Free energy of a spin-1 Heisenberg cluster of five sites

Quantum spins a, b, c, d, e of size 1 have H = ΣJ S·S′ = a·e + b·e + c·e + d·e + 2 c·d. With ħ and Boltzmann's constant 1, bound F = −T ln Z at T = 2.

Bounds are rounded outwards (lower ones down, upper ones up), and the gaps between them come from the printed numbers.

There are 3⁵ = 243 states. With X = S(S + 1) = 2, the means mₙ of Hⁿ over them are m₁ = 0, m₂ = ΣJ²XX′/3 = (4×2² + 4×2²)/3 = 32/3 and, with one triangle, cde, m₃ = (2/3)ΣΠ(JX) − ΣJ³XX′/6 = (2/3)(16) − 48/6 = 8/3. Exact integer traces give the next ones as 2240/9, 1000/27, 66416/9, −7112/3.

Adding angular momenta, e·(a + b + c + d) ≥ −5 and 2 c·d ≥ −4, so H ≥ −9. Parallel spins give the ceiling 6.

Z/243 is the mean over the spectrum of φ(x) = exp(−(1/2)x), whose derivatives alternate in sign. A Gauss, Radau or Lobatto rule replaces the spectrum by a few weighted nodes with the same first K moments. It fixes none, one or both of those two ends as nodes, and the others are the roots of an orthogonal polynomial. By Hermite's remainder it overestimates Z if it has a node at −9, and otherwise underestimates it.
K = 2: Radau gives (32/275) φ(−9) + (243/275) φ(32/27) ≈ 10.475 + 0.489, so F ≥ −15.776.
   Radau gives (27/35) φ(−16/9) + (8/35) φ(6) ≈ 1.876 + 0.011, so F ≤ −12.256.
K = 3: Lobatto gives (88/1845) φ(−9) + 0.7771 φ(−4/5) + (134/765) φ(6) ≈ 4.294 + 1.159 + 0.009, so F ≥ −14.382.
   Gauss, from the roots of 12x² − 3x − 128, gives 0.5191 φ((3 − √6153)/24) + 0.4809 φ((3 + √6153)/24) ≈ 2.499 + 0.088, so F ≤ −12.887.
K = 4: Radau, from the roots of 2613x² − 4737x − 23032, gives 0.020929 φ(−9) + 0.60214 φ(−2.198) + 0.37693 φ(4.011) ≈ 1.884 + 1.807 + 0.051, so F ≥ −13.626.
   Radau, from the roots of 39x² + 114x − 196, gives 0.33090 φ(−4.1377) + 0.5528 φ(1.215) + (5/43) φ(6) ≈ 2.619 + 0.301 + 0.006, so F ≤ −13.133.
K = 5: Lobatto, from the roots of 63921x² + 84331x − 403256, gives 0.009985 φ(−9) + 0.4296 φ(−3.257) + 0.4612 φ(1.937) + 0.09920 φ(6) ≈ 0.899 + 2.189 + 0.175 + 0.005, so F ≥ −13.355.
   Gauss, from the roots of x³ + 0.3989x² − 23.43x − 6.922, gives 0.2076 φ(−4.896) + 0.5467 φ(−0.2950) + 0.2457 φ(4.792) ≈ 2.401 + 0.634 + 0.022, so F ≤ −13.220.
K = 6: Radau, from the roots of x³ − 1.293x² − 20.37x + 7.987, gives 0.004877 φ(−9) + 0.2902 φ(−4.121) + 0.4964 φ(0.3855) + 0.2085 φ(5.028) ≈ 0.439 + 2.278 + 0.409 + 0.017, so F ≥ −13.277.
   Radau, from the roots of x³ + 3.7022x² − 13.777x − 23.523, gives 0.13576 φ(−5.4399) + 0.48381 φ(−1.3848) + 0.30378 φ(3.1225) + 0.07665 φ(6) ≈ 2.0608 + 0.9669 + 0.0638 + 0.0038, so F ≤ −13.245.

Twenty traces took 0.02 s. Gaps are relative to −T ln 243 − F, which is 2.27 at the last row's midpoint, and K = 11 is skipped.
K | F ≥ | F ≤ | gap
6 | −13.277 | −13.245 | 1.4%
7 | −13.2591 | −13.2525 | 0.29%
8 | −13.2553 | −13.2540 | 0.057%
9 | −13.25443 | −13.25426 | 0.0075%
10 | −13.254347 | −13.254319 | 0.0012%
12 | −13.25432640 | −13.25432594 | 2.0×10⁻⁵%
For the lower bound at K = 6, the bond-by-bond floor −12 gives −13.305, and the floor −7.01 from a certified diagonalization gives −13.263.

The susceptibility has χT = tr M²e^(−H/T)/Z, with M = ΣSᶻ. The same rules bound that trace, on the spectrum weighted by M², and it is divided by the opposite bound on Z. The mean of M² over all states is ΣX/3 = 10/3, that of M²H is (2/9)ΣJXX′ = 16/3, and higher powers of H give 1184/27, 4112/27, 30832/27, 378032/81. With K = 12:
T | F ≥ | F ≤ | χT ≥ | χT ≤
8 | −44.598 | −44.597 | 2.737 | 2.738
4 | −23.230 | −23.229 | 2.287 | 2.288
2 | −13.255 | −13.254 | 1.720 | 1.721
1 | −9.120 | −9.119 | 1.222 | 1.224
1/2 | −7.77 | −7.69 | 0.78 | 1.09